The Neumann gap of a polyomino of 22 squares

· · · · · · A ·
· · · · B · C D
· E F G H · I ·
J K L M N O P ·
Q R S T · U · ·
· · V · · · · ·

With ∂ψ/∂n = 0 on the boundary of these 22 unit squares, the continuum −∇² has λ₁ = 0. Bound λ₂. Where is its eigenfunction steepest?

Bounds are rounded outwards (lower ones down, upper ones up). Widths come from the printed bounds.

Let m be the mean of ψ on a square. Over adjacent pairs, Σ(m − m′)² ≤ ∫|∇ψ|², and the variance within the squares is at most ∫|∇ψ|²/π². Adding the variances between and within them gives 1/λ₂ ≤ 1/a + 1/π², where a is the gap of the squares' graph Laplacian.

Dropping EK, FL, HN, QR, RS and ST leaves a tree. Join every pair of squares by its path. By Cauchy–Schwarz, 22/a is at most the largest total length of the paths through one link.

link | smaller side | sizes | each side's summed distances to it | total length
MN | ACDINOPU | 8, 14 | 22, 30 | 8×14 + 14×22 + 8×30 = 660
NO | ACDIOPU | 7, 15 | 15, 44 | 7×15 + 15×15 + 7×44 = 638
LM | JKLQRSV | 7, 15 | 11, 42 | 7×15 + 15×11 + 7×42 = 564
OP | ACDIP | 5, 17 | 9, 60 | 5×17 + 17×9 + 5×60 = 538
IP | ACDI | 4, 18 | 5, 77 | 4×18 + 18×5 + 4×77 = 470
GM | BEFGH | 5, 17 | 6, 49 | 5×17 + 17×6 + 5×49 = 432
KL | JKQR | 4, 18 | 4, 60 | 4×18 + 18×4 + 4×60 = 384
CI | ACD | 3, 19 | 2, 95 | 3×19 + 19×2 + 3×95 = 380
JK | JQ | 2, 20 | 1, 79 | 2×20 + 20×1 + 2×79 = 218
FG | EF | 2, 20 | 1, 69 | 2×20 + 20×1 + 2×69 = 198
GH | BH | 2, 20 | 1, 69 | 2×20 + 20×1 + 2×69 = 198
LS | SV | 2, 20 | 1, 65 | 2×20 + 20×1 + 2×65 = 190
AC | A | 1, 21 | 0, 115 | 21 + 115 = 136
CD | D | 1, 21 | 0, 115 | 21 + 115 = 136
JQ | Q | 1, 21 | 0, 99 | 21 + 99 = 120
BH | B | 1, 21 | 0, 89 | 21 + 89 = 110
EF | E | 1, 21 | 0, 89 | 21 + 89 = 110
SV | V | 1, 21 | 0, 85 | 21 + 85 = 106
KR | R | 1, 21 | 0, 81 | 21 + 81 = 102
OU | U | 1, 21 | 0, 73 | 21 + 73 = 94
MT | T | 1, 21 | 0, 59 | 21 + 59 = 80

So a ≥ 1/30 and λ₂ ≥ 0.0332. The full Laplacian has the diagonal (1, 1, 3, 1, 2, 3, 3, 3, 2, 2, 4, 4, 4, 3, 3, 2, 2, 3, 4, 2, 1, 1). With 0.0641 taken off it, the pivots are 0.936, 0.936, 1.87, 0.400, 1.94, 2.42, 2.52, 1.47, 0.684, 1.94, 2.77, 2.87, 2.88, 1.63, 2.32, 0.044, 1.28, 1.19, 1.63, −1.25, 3.31, 0.00040. Only T's is negative, so a > 0.0641 and λ₂ ≥ 0.0636. From above, try a bilinear ψ with these corner values:

  ·   ·   ·   ·   ·   ·  22  22   ·
  ·   ·   ·   ·  −3  −3  21  21  21
  ·  −9  −8  −6  −3  −3  18  19  21
−10  −9  −8  −6  −3   1  11  13   ·
−10 −10  −9  −7  −4   4   8  11   ·
−10 −10  −9  −8  −7   6   6   ·   ·
  ·   ·  −8  −9   ·   ·   ·   ·   ·

Summed from A to V, ∫|∇ψ|² = (6 + 0 + 40 + 16 + 6 + 24 + 54 + 64 + 268 + 4 + 12 + 30 + 60 + 238 + 330 + 76 + 0 + 6 + 16 + 52 + 40 + 4)/6 = 673/3, ∫ψ² = (16644 + 324 + 14062 + 15136 + 2604 + 1776 + 756 + 172 + 8506 + 3424 + 2922 + 2040 + 930 + 124 + 1452 + 4198 + 3600 + 3252 + 2458 + 1546 + 1312 + 2602)/36 = 22460/9 and ∫ψ = 1/4. Without its mean, ψ gives λ₂ ≤ 0.0899. On triangles of diameter h, Crouzeix–Raviart elements with Liu's correction, and conforming linear ones, give these lower and upper bounds:

h | edges | lower | upper | width/upper | time
1 | 149 | 0.0696 | 0.0916 | 24% | 20 ms
1/2 | 562 | 0.0755 | 0.0844 | 11% | 30 ms
1/4 | 2180 | 0.0780 | 0.0816 | 4.4% | 70 ms
1/8 | 8584 | 0.0790 | 0.0805 | 1.9% | 0.5 s (also bounding λ₃ to λ₆)

As the last mesh also gives λ₃ ≥ 0.330, the level is simple. An accurate trial state spends these percentages of its kinetic energy in each square, uncertified:

 ·  ·  ·  ·  ·  ·  1  ·
 ·  ·  ·  · <1  ·  5  1
 · <1  2  3  5  · 17  ·
<1  1  2  5 18 24 11  ·
<1 <1  1  2  ·  2  ·  ·
 ·  · <1  ·  ·  ·  ·  ·

I, N and O take 59% of it, on 14% of the area.